The order of the low levels of He₃⁴⁺ beside a charge −1 (centred triangle, R = 1.25 bohr)

Two electrons move in the continuum around fixed point charges: He(2), He(3) and X form an equilateral triangle, at a distance R from He(1) at its centre, where R = 1.25. In atomic units Ĥ = h₁ + h₂ + 1/r₁₂, with h = −∇²/2 − 2/r_He(1) − 2/r_He(2) − 2/r_He(3) + 1/r_X. Energies omit the Coulomb energy among the centres, −2/1.25 + 2·4/1.25 − 2·2/2.165 + 4/2.165 = 4.8. The point group is C2v, with He(1) at (0, 0, 0.18), He(2) at (0, 1.08, −0.45), He(3) at (0, −1.08, −0.45) and X at (0, 0, 1.43). Levels are numbered 1¹A₁, 2¹A₁, … in each sector. How much of their order can be proved?

Bounds are rounded outwards (lower ones down, upper ones up). Gaps come from the printed numbers.

The states of h below −0.99 are counted by the eigenvalues above 1 of its Birman–Schwinger kernel. Expanding that in 2600 Sturmians, with a bound on the rest, shows that eigenvalue number 15 is at most 0.976, so there are only 14: 7×a₁ + 3×b₂ + 3×b₁ + a₂. Gaussian orbitals |i⟩ approximate those, and 3×b₂ + 5×a₁ + 3×b₁ + a₂ more allow for correlation. Bounds on their residuals prove h ≥ Σ eᵢ|i⟩⟨i| − 0.99(1 − P), where P projects on all 26. These are the main ones used below, with their radius about the centre of |charge|, their mean inverse distance from each kind of centre (which shows where they sit) and their e:

orbital | √⟨r²⟩ | ⟨1/r_He(1)⟩ | ⟨1/r_He(2)⟩ | ⟨1/r_X⟩ | e
1a₁ | 0.949 | 1.64 | 1.04 | 0.61 | −4.805
1b₂ | 1.34 | 0.82 | 1.36 | 0.48 | −3.870
2a₁ | 1.32 | 1.47 | 1.05 | 0.59 | −3.034
1b₁ | 1.60 | 0.77 | 0.65 | 0.48 | −2.256
3a₁ | 1.7 | 0.68 | 0.75 | 0.45 | −2.082
4a₁ | 2.4 | 0.54 | 0.55 | 0.44 | −1.674
2b₂ | 2.3 | 0.58 | 0.59 | 0.43 | −1.534
1a₂ | 2.2 | 0.53 | 0.58 | 0.39 | −1.515
3b₂ | 2.7 | 0.45 | 0.52 | 0.39 | −1.434

Without repulsion a configuration has its bare energy, the sum of its e. A state with an electron outside P is only known to lie above −4.805 − 0.99 = −5.795, a ceiling on every bound from these orbitals. Bazley's projection restores part of the repulsion: by Cauchy–Schwarz, 1/r₁₂ is at least the operator that is (Q r₁₂ Q)⁻¹ on a set Q of configurations and 0 elsewhere, so that replacement lowers every level. Here Q holds all 676 products, and the true Ĥ in the same space gives upper bounds (200 s). Each gap is relative to the level's distance below the one-electron ion at −4.804.

level | leading configuration (uncertified) | its bare energy | lower | upper | gap
1¹A₁ | (1a₁)² 95% | −4.805 − 4.805 = −9.610 | −8.654 | −8.610 | 1.2%
1³B₂ | 1a₁ 1b₂ 99% | −4.805 − 3.870 = −8.675 | −8.062 | −8.052 | 0.31%
1¹B₂ | 1a₁ 1b₂ 96% | −4.805 − 3.870 = −8.675 | −7.688 | −7.631 | 2.0%
1³A₁ | 1a₁ 2a₁ 99% | −4.805 − 3.034 = −7.839 | −7.152 | −7.134 | 0.77%
2¹A₁ | (1b₂)² 56% | −3.870 − 3.870 = −7.740 | −7.084 | −7.036 | 2.2%
3¹A₁ | 1a₁ 2a₁ 54% | −4.805 − 3.034 = −7.839 | −6.671 | −6.579 | 5.2%
1³B₁ | 1a₁ 1b₁ 97% | −4.805 − 2.256 = −7.061 | −6.452 | −6.441 | 0.67%
1¹B₁ | 1a₁ 1b₁ 94% | −4.805 − 2.256 = −7.061 | −6.363 | −6.337 | 1.7%
2³B₂ | 1b₂ 2a₁ 98% | −3.870 − 3.034 = −6.904 | −6.312 | −6.295 | 1.1%
2³A₁ | 1a₁ 3a₁ 97% | −4.805 − 2.082 = −6.887 | −6.291 | −6.277 | 0.95%
4¹A₁ | 1a₁ 3a₁ 87% | −4.805 − 2.082 = −6.887 | −6.201 | −6.163 | 2.8%
2¹B₂ | 1b₂ 2a₁ 71% | −3.870 − 3.034 = −6.904 | −6.031 | −5.976 | 4.7%
3³A₁ | 1a₁ 4a₁ 97% | −4.805 − 1.674 = −6.479 | −6.023 | −6.004 | 1.6%
5¹A₁ | 1a₁ 4a₁ 94% | −4.805 − 1.674 = −6.479 | −5.989 | −5.951 | 3.3%
3³B₂ | 1a₁ 2b₂ 58% | −4.805 − 1.534 = −6.339 | −5.881 | −5.859 | 2.1%
1¹A₂ | 1a₁ 1a₂ 87% | −4.805 − 1.515 = −6.320 | −5.852 | −5.828 | 2.3%
3¹B₂ | 1a₁ 3b₂ 69% | −4.805 − 1.434 = −6.239 | −5.849 | −5.814 | 3.5%
1³A₂ | 1a₁ 1a₂ 95% | −4.805 − 1.515 = −6.320 | −5.845 | −5.819 | 2.6%

The same calculation puts every other level at −5.807 or above, so exactly 10·1 + 8·3 = 34 states lie lower, counting each level's spin and spatial degeneracy. The proved order is 1¹A₁ < 1³B₂ < 1¹B₂ < 1³A₁ < 2¹A₁ < 3¹A₁ < 1³B₁ < 1¹B₁ < 2³B₂ < 2³A₁ < 4¹A₁ < {2¹B₂, 3³A₁, 5¹A₁} < 3³B₂ < {1¹A₂, 3¹B₂, 1³A₂}, with chains of overlapping enclosures in braces. Within braces, 3³A₁ lies below 5¹A₁. Repulsion puts 2¹A₁ below 3¹A₁, although (1b₂)² starts 0.099 above 1a₁ 2a₁.

Separate Temple–Lehmann bounds with correlated Gaussians narrow 1¹A₁ to [−8.6142181, −8.6141875], 1³B₂ to [−8.0528014, −8.0527791], 1¹B₂ to [−7.6372581, −7.6372190], 2¹A₁ to [−7.0448, −7.0417] and 3¹A₁ to [−6.6015, −6.5917].

Where one configuration makes up at least half of both a triplet and a singlet of the same symmetry, the best of these enclosures test Hund's rule. The means are those of the pure configuration in each spin:

configuration | levels | ⟨r₁₂⟩ | ⟨1/r₁₂⟩ | singlet − triplet | lower level
1a₁ 1b₂ | 1³B₂, 1¹B₂ | 1.78, 1.15 | 0.640, 1.15 | [0.4155210, 0.4155824] | triplet
1a₁ 2a₁ | 1³A₁, 3¹A₁ | 1.58, 1.31 | 0.722, 1.17 | [0.5325, 0.5603] | triplet
1a₁ 1b₁ | 1³B₁, 1¹B₁ | 1.80, 1.60 | 0.649, 0.804 | [0.078, 0.115] | triplet
1b₂ 2a₁ | 2³B₂, 2¹B₂ | 1.96, 1.32 | 0.612, 1.06 | [0.264, 0.336] | triplet
1a₁ 3a₁ | 2³A₁, 4¹A₁ | 1.83, 1.71 | 0.639, 0.773 | [0.076, 0.128] | triplet
1a₁ 4a₁ | 3³A₁, 5¹A₁ | 2.37, 2.34 | 0.492, 0.553 | [0.015, 0.072] | triplet
1a₁ 1a₂ | 1³A₂, 1¹A₂ | 2.22, 2.20 | 0.530, 0.569 | [−0.033, 0.017] | undecided